A quantum dot of 24 unit cubes in three layers

Layer 1:
· · · ·
A B C ·
D E F G
H I · ·

Layer 2:
· J · ·
K L M ·
N O P ·
Q R · ·

Layer 3:
· S · ·
T U V ·
W X · ·
· · · ·

Layers are stacked along z, with x to the right and y up the page. Bound the lowest eigenvalue λ of the continuum −∇² in the union of A to X, with ψ = 0 on its surface. How is the kinetic energy shared between the directions?

Bounds, including the ranges in percent, are rounded outwards (lower ones down, upper ones up). Gaps and those ranges come from the printed bounds.

Enlarging the dot lowers λ, so the enclosing 4×4×3 box gives λ ≥ π²(1/16 + 1/16 + 1/9) ≥ 2.330. The ball of the same volume 24, with a radius just under 1.7895, lies lower too (Faber–Krahn), so λ ≥ π²/1.7895² ≥ 3.082. Along a wall-to-wall chord of length ℓ, the kinetic energy is at least π²/ℓ² per unit probability. Summed over the axis-parallel chords through a point, 1/ℓ² is 1/16 + 1/9 + 1/9 = 41/144 in D, E, L and O; 1/9 + 1/9 + 1/9 = 1/3 in A, B, K, N and U; 1/9 + 1/9 + 1/4 = 17/36 in C, M, T and X; 1/16 + 1/4 + 1/4 = 9/16 in F and R; 1/9 + 1/4 + 1/4 = 11/18 in H, I, P, Q and W; 1/9 + 1/9 + 1 = 11/9 in V; and no less in G, J and S. So λ ≥ 41π²/144 ≥ 2.810.

A plane section, which costs at least its own lowest level (certified separately), can replace two of the chords. Each cube then pays for its section and for the chord normal to it.

normal | sections and their lower bounds | a cheapest cube | λ ≥
x | BEIJLORSUX 2.31; ADHKNQTW 2.72; CFMPV 4.69; G 19.73 | E: 2.31 + π²/16 | 2.92
y | ABCKLMTUV 2.19; DEFGNOPWX 2.69; HIQR 4.93; JS 12.33 | L: 2.19 + π²/16 | 2.80
z | JKLMNOPQR 2.57; ABCDEFGHI 2.69; STUVWX 4.31 | K: 2.57 + π²/9 | 3.66

The inscribed 3×2×2 box ABCDEFKLMNOP gives λ ≤ 11π²/18 ≤ 6.032. A better trial state mixes the normalized ground states of four boxes, each extended by zero: u₁ on ABCDEFKLMNOP (3×2×2, level 6.032), u₂ on ABDEHIKLNOQR (2×3×2, level 6.032), u₃ on ABDEKLNOTUWX (2×2×3, level 6.032) and u₄ on JLOSUX (1×3×2, level 13.44). Where they overlap, (∫uᵢuⱼ, ∫∇uᵢ·∇uⱼ) is (0.656, 3.06) for u₁u₂, u₁u₃ and u₂u₃; (0.184, −0.0506) for u₁u₄; (0.116, 0.0121) for u₂u₄; (0.394, 1.84) for u₃u₄. These are rounded to the safe side, and ψ = 10u₁ + 9u₂ + 9u₃ + 2u₄ has ∫ψ² ≥ 634.152 and ∫|∇ψ|² ≤ 3296.1156, so λ ≤ 5.198.

Hersch's method gives each shared face its own number p, and adds p∫ψ² over that face to the energy on one side and −p∫ψ² on the other, which changes nothing in total. Each cube then separates into intervals with these Robin coefficients at their ends (∞ at walls), and λ is at least the lowest cube's level. The table gives each interval's two coefficients and its ground state, with rounded constants and coordinates measured within the cube, and adds up the exact levels, each rounded down.

cube | x ends: ground state | y | z | level ≥
A | (∞, −0.6): sin(1.05x) | (−0.4, ∞): sin(1.26(1−y)) | (∞, −0.5): sin(1.17z) | 1.10 + 1.59 + 1.35 = 4.04
B | (0.6, 0.7): cos(1.08x − 0.51) | (−0.2, ∞): sin(1.43(1−y)) | (∞, −0.7): sin(0.921z) | 1.16 + 2.05 + 0.84 = 4.05
C | (−0.7, ∞): sin(0.921(1−x)) | (−0.4, ∞): sin(1.26(1−y)) | (∞, −0.4): sin(1.26z) | 0.84 + 1.59 + 1.59 = 4.02
D | (∞, −0.5): sin(1.17x) | (0.8, 0.4): cos(1.03y − 0.66) | (∞, −0.4): sin(1.26z) | 1.35 + 1.06 + 1.59 = 4.00
E | (0.5, 1.1): cos(1.16x − 0.41) | (1.2, 0.2): cos(1.04y − 0.85) | (∞, −0.4): sin(1.26z) | 1.35 + 1.09 + 1.59 = 4.03
F | (−1.1, 3.9): sinh(0.888(1−x) + 0.23) | (∞, 0.4): sin(1.79y) | (∞, −0.4): sin(1.26z) | −0.79 + 3.20 + 1.59 = 4.00
G | (−3.9, ∞): sinh(3.90(1−x)) | (∞, ∞): sin(πy) | (∞, ∞): sin(πz) | −15.19 + 9.86 + 9.86 = 4.53
H | (∞, −0.4): sin(1.26x) | (∞, −0.8): sin(0.759y) | (∞, −0.3): sin(1.35z) | 1.59 + 0.57 + 1.82 = 3.98
I | (0.4, ∞): sin(1.79(1−x)) | (∞, −1.2): sinh(0.790y) | (∞, −0.4): sin(1.26z) | 3.20 − 0.63 + 1.59 = 4.16
J | (∞, ∞): sin(πx) | (−3.1, ∞): sinh(3.09(1−y)) | (∞, 0.9): sin(1.99z) | 9.86 − 9.54 + 3.97 = 4.29
K | (∞, −0.6): sin(1.05x) | (−0.3, ∞): sin(1.35(1−y)) | (0.5, 0.7): cos(1.04z − 0.45) | 1.10 + 1.82 + 1.08 = 4.00
L | (0.6, 1): cos(1.18x − 0.47) | (−0.1, 3.1): sin(1.13(1−y) + 0.35) | (0.7, 0.8): cos(1.15z − 0.55) | 1.38 + 1.28 + 1.32 = 3.98
M | (−1, ∞): (1−x) | (0.1, ∞): sin(1.63(1−y)) | (0.4, 1.6): cos(1.23z − 0.31) | 2.66 + 1.51 = 4.17
N | (∞, −0.4): sin(1.26x) | (1.2, 0.3): cos(1.10y − 0.83) | (0.4, 1): cos(1.09z − 0.35) | 1.59 + 1.20 + 1.19 = 3.98
O | (0.4, 1.4): cos(1.19x − 0.32) | (1.7, 0.1): sin(1.09y + 0.57) | (0.4, 1.4): cos(1.19z − 0.32) | 1.41 + 1.19 + 1.41 = 4.01
P | (−1.4, ∞): sinh(1.14(1−x)) | (∞, −0.1): sin(1.50y) | (0.4, ∞): sin(1.79(1−z)) | −1.31 + 2.26 + 3.20 = 4.15
Q | (∞, −0.4): sin(1.26x) | (∞, −1.2): sinh(0.790y) | (0.3, ∞): sin(1.74(1−z)) | 1.59 − 0.63 + 3.03 = 3.99
R | (0.4, ∞): sin(1.79(1−x)) | (∞, −1.7): sinh(1.55y) | (0.4, ∞): sin(1.79(1−z)) | 3.20 − 2.42 + 3.20 = 3.98
S | (∞, ∞): sin(πx) | (−2.5, ∞): sinh(2.46(1−y)) | (−0.9, ∞): sin(0.542(1−z)) | 9.86 − 6.08 + 0.29 = 4.07
T | (∞, −0.6): sin(1.05x) | (−0.2, ∞): sin(1.43(1−y)) | (−0.7, ∞): sin(0.921(1−z)) | 1.10 + 2.05 + 0.84 = 3.99
U | (0.6, 2): cos(1.38x − 0.41) | (0.2, 2.5): sin(1.26(1−y) + 0.47) | (−0.8, ∞): sin(0.759(1−z)) | 1.89 + 1.58 + 0.57 = 4.04
V | (−2, ∞): sinh(1.92(1−x)) | (∞, ∞): sin(πy) | (−1.6, ∞): sinh(1.43(1−z)) | −3.67 + 9.86 − 2.04 = 4.15
W | (∞, −0.5): sin(1.17x) | (∞, 0.2): sin(1.69y) | (−1, ∞): (1−z) | 1.35 + 2.85 = 4.20
X | (0.5, ∞): sin(1.84(1−x)) | (∞, −0.2): sin(1.43y) | (−1.4, ∞): sinh(1.14(1−z)) | 3.37 + 2.05 − 1.31 = 4.11

Hence λ ≥ 3.98, set by H, L, N and R, which beats the planes' 3.66. Subdividing tightens this. Each row below uses the optimal p on its grid for the lower bound, and Rayleigh–Ritz with piecewise triquadratic functions for the upper one. Graded parts grow as 1:3:5 from both ends.

parts per side | numbers p | functions | lower | upper | gap/upper | time
1 | 42 | 93 | 4.04 | 4.41 | 8.4% | 10 ms
2 equal | 456 | 1099 | 4.15 | 4.36 | 4.8% | 60 ms
4 equal | 4128 | 10455 | 4.238 | 4.334 | 2.2% | 1.3 s
4 graded | 4128 | 10455 | 4.261 | 4.328 | 1.5% | 1.5 s
6 graded | 14472 | 37283 | 4.289 | 4.324 | 0.81% | 23 s

Let T be the ground state's kinetic energy along one axis. Multiplying that term by t is the same as dividing lengths along the axis by √t, and the new level is at most 4.324 + (t − 1)T.

axis | t | lower | upper | hence
x | 0.64 | 3.718 | 3.778 | T ≤ 1.69
x | 1.44 | 4.869 | 4.943 | T ≥ 1.23
y | 0.64 | 3.717 | 3.773 | T ≤ 1.69
y | 1.44 | 4.858 | 4.937 | T ≥ 1.21
z | 0.64 | 3.741 | 3.800 | T ≤ 1.62
z | 1.44 | 4.857 | 4.931 | T ≥ 1.21

With 4.289 ≤ λ ≤ 4.324, T is 28% to 40% of λ along x (the best trial state has 33.7%), 27% to 40% of λ along y (the best trial state has 33.6%) and 27% to 38% of λ along z (the best trial state has 32.7%).